Casimir bounds for a Heisenberg magnet in a field on a square

Site i has spin sᵢ and spin vector Sᵢ (ħ = 1). Enclose the lowest eigenvalue E₀ of
  (a) H = 3S₁·S₂ + S₁·S₄ + S₂·S₃ + 3S₃·S₄ − Σᵢ Sᵢᶻ, with all spins 1
  (b) H = S₁·S₂ + S₁·S₄ + S₂·S₃ + S₃·S₄ − Σᵢ Sᵢᶻ, with all spins 1/2
  (c) H = S₁·S₂ + S₁·S₄ + S₂·S₃ + S₃·S₄ − (1/2)Σᵢ Sᵢᶻ, with all spins 1/2

(a) Giving each term its own lowest eigenvalue, E₀ ≥ −20. Larger blocks can do better, and the addition of angular momenta solves some of them.

If the spins of two groups of sites add up to p ≥ q, the scalar product of their spin vectors is at least −q(p + 1). Two groups of sites whose spins add up to p and q have, at total spin S, a scalar product of at least [S(S+1) − p(p+1) − q(q+1)]/2. When a block's field μ equals one of its allowed values of S, S(S+1)/2 − μS is least there. Allowing single bonds to take shares of the field, write H as the sum of the left sides in
  2S₁·S₂ ≥ −2·1·2 = −4
  S₁·S₂ − (S₁ + S₂)ᶻ ≥ (2 − 2·2)/2 − 1 = −2
  S₁·S₄ ≥ −1·2 = −2
  S₂·S₃ ≥ −2
  2S₃·S₄ ≥ −4
  S₃·S₄ − (S₃ + S₄)ᶻ ≥ −2
The shared terms add up: 2 + 1 = 3 for S₁·S₂, S₃·S₄. So E₀ ≥ −16.

Allowing stars (a site with some of its neighbours), write H as the sum of the left sides in
  S₁·S₂ ≥ −2
  S₁·S₂ − (S₁ + S₂)ᶻ ≥ −2
  S₃·S₄ ≥ −2
  S₃·S₄ − (S₃ + S₄)ᶻ ≥ −2
  S₂·(S₁ + S₃) ≥ −1·3 = −3
  S₄·(S₁ + S₃) ≥ −3
Here 1 + 1 + 1 = 3 for S₁·S₂, S₃·S₄. So E₀ ≥ −14. Allowing bipartite blocks (two groups with every bond between them) gains nothing.

For an upper bound, take the state with
  the singlets S₁·S₂ = S₃·S₄ = −2
A bond between separate factors of the state gives ⟨Sᵢᶻ⟩⟨Sⱼᶻ⟩. This gives ⟨H⟩ = 3·(−2) + 3·(−2) = −12.

Hence −14 ≤ E₀ ≤ −12, a gap of 17% of the trial energy's depth below the spectrum's mean (at 0). Numerically (uncertified) E₀ ≈ −12.9175, so the lower bound has 54% of the slack.

(b) Term by term, E₀ ≥ −5.

Allowing single bonds to take shares of the field, write H as the sum of the left sides in
  S₁·S₂ ≥ −(1/2)·(3/2) = −3/4
  S₁·S₄ − (S₁ + S₄)ᶻ ≥ (2 − 2·(3/4))/2 − 1 = −3/4
  S₂·S₃ − (S₂ + S₃)ᶻ ≥ −3/4
  S₃·S₄ ≥ −3/4
So E₀ ≥ −3.

Allowing stars, write H as the sum of the left sides in
  (1/2)[S₁·S₂ − (S₁ + S₂)ᶻ] ≥ (1/2)[(2 − 2·(3/4))/2 − 1] = −3/8
  (1/2)[S₁·S₄ − (S₁ + S₄)ᶻ] ≥ −3/8
  (1/2)[S₂·S₃ − (S₂ + S₃)ᶻ] ≥ −3/8
  (1/2)[S₃·S₄ − (S₃ + S₄)ᶻ] ≥ −3/8
  (1/2)S₁·(S₂ + S₄) ≥ −(1/2)·(1/2)·2 = −1/2
  (1/2)S₃·(S₂ + S₄) ≥ −1/2
Here 1/2 + 1/2 = 1 for S₁·S₂, S₁·S₄, S₂·S₃, S₃·S₄; −1/2 − 1/2 = −1 for S₁ᶻ, S₂ᶻ, S₄ᶻ, S₃ᶻ. So E₀ ≥ −5/2 = −2.5.

Allowing bipartite blocks, write H as the sum of the left sides in
  (S₁ + S₃)·(S₂ + S₄) − (S₁ + S₂ + S₃ + S₄)ᶻ ≥ −2
So E₀ ≥ −2.

For an upper bound, take the state with
  S₂ + S₄ (spin 1) and S₁ + S₃ (spin 1) coupled to spin 0, with scalar product −2
In a group of sites at its largest spin p, Sᵢ acts as sᵢ/p times the group's spin, and an inner bond gives sᵢsⱼ. This gives ⟨H⟩ = −1/2 − 1/2 − 1/2 − 1/2 = −2. The bounds meet, so E₀ = −2.

(c) Term by term, E₀ ≥ −4.

Allowing single bonds to take shares of the field, write H as the sum of the left sides in
  S₁·S₂ ≥ −3/4
  (1/2)S₁·S₄ ≥ −(1/2)·(1/2)·(3/2) = −3/8
  (1/2)[S₁·S₄ − (S₁ + S₄)ᶻ] ≥ −3/8
  (1/2)S₂·S₃ ≥ −3/8
  (1/2)[S₂·S₃ − (S₂ + S₃)ᶻ] ≥ −3/8
  S₃·S₄ ≥ −3/4
Here 1/2 + 1/2 = 1 for S₁·S₄, S₂·S₃. So E₀ ≥ −3.

Allowing stars, write H as the sum of the left sides in
  (1/4)[S₁·S₂ − (S₁ + S₂)ᶻ] ≥ (1/4)[(2 − 2·(3/4))/2 − 1] = −3/16
  (1/4)[S₁·S₄ − (S₁ + S₄)ᶻ] ≥ −3/16
  (1/4)[S₂·S₃ − (S₂ + S₃)ᶻ] ≥ −3/16
  (1/4)[S₃·S₄ − (S₃ + S₄)ᶻ] ≥ −3/16
  (3/4)S₁·(S₂ + S₄) ≥ −(3/4)·(1/2)·2 = −3/4
  (3/4)S₃·(S₂ + S₄) ≥ −3/4
Here 1/4 + 3/4 = 1 for S₁·S₂, S₁·S₄, S₂·S₃, S₃·S₄; −1/4 − 1/4 = −1/2 for S₁ᶻ, S₂ᶻ, S₄ᶻ, S₃ᶻ. So E₀ ≥ −9/4 = −2.25.

Allowing bipartite blocks, write H as the sum of the left sides in
  (1/2)(S₁ + S₃)·(S₂ + S₄) ≥ −(1/2)·1·2 = −1
  (1/2)[(S₁ + S₃)·(S₂ + S₄) − (S₁ + S₂ + S₃ + S₄)ᶻ] ≥ (1/2)[(2 − 2·2)/2 − 1] = −1
Here 1/2 + 1/2 = 1 for S₁·S₂, S₁·S₄, S₂·S₃, S₃·S₄. So E₀ ≥ −2.

For an upper bound, take the state with
  S₂ + S₄ (spin 1) and S₁ + S₃ (spin 1) coupled to spin 0, with scalar product −2
This gives ⟨H⟩ = −1/2 − 1/2 − 1/2 − 1/2 = −2. The bounds meet, so E₀ = −2.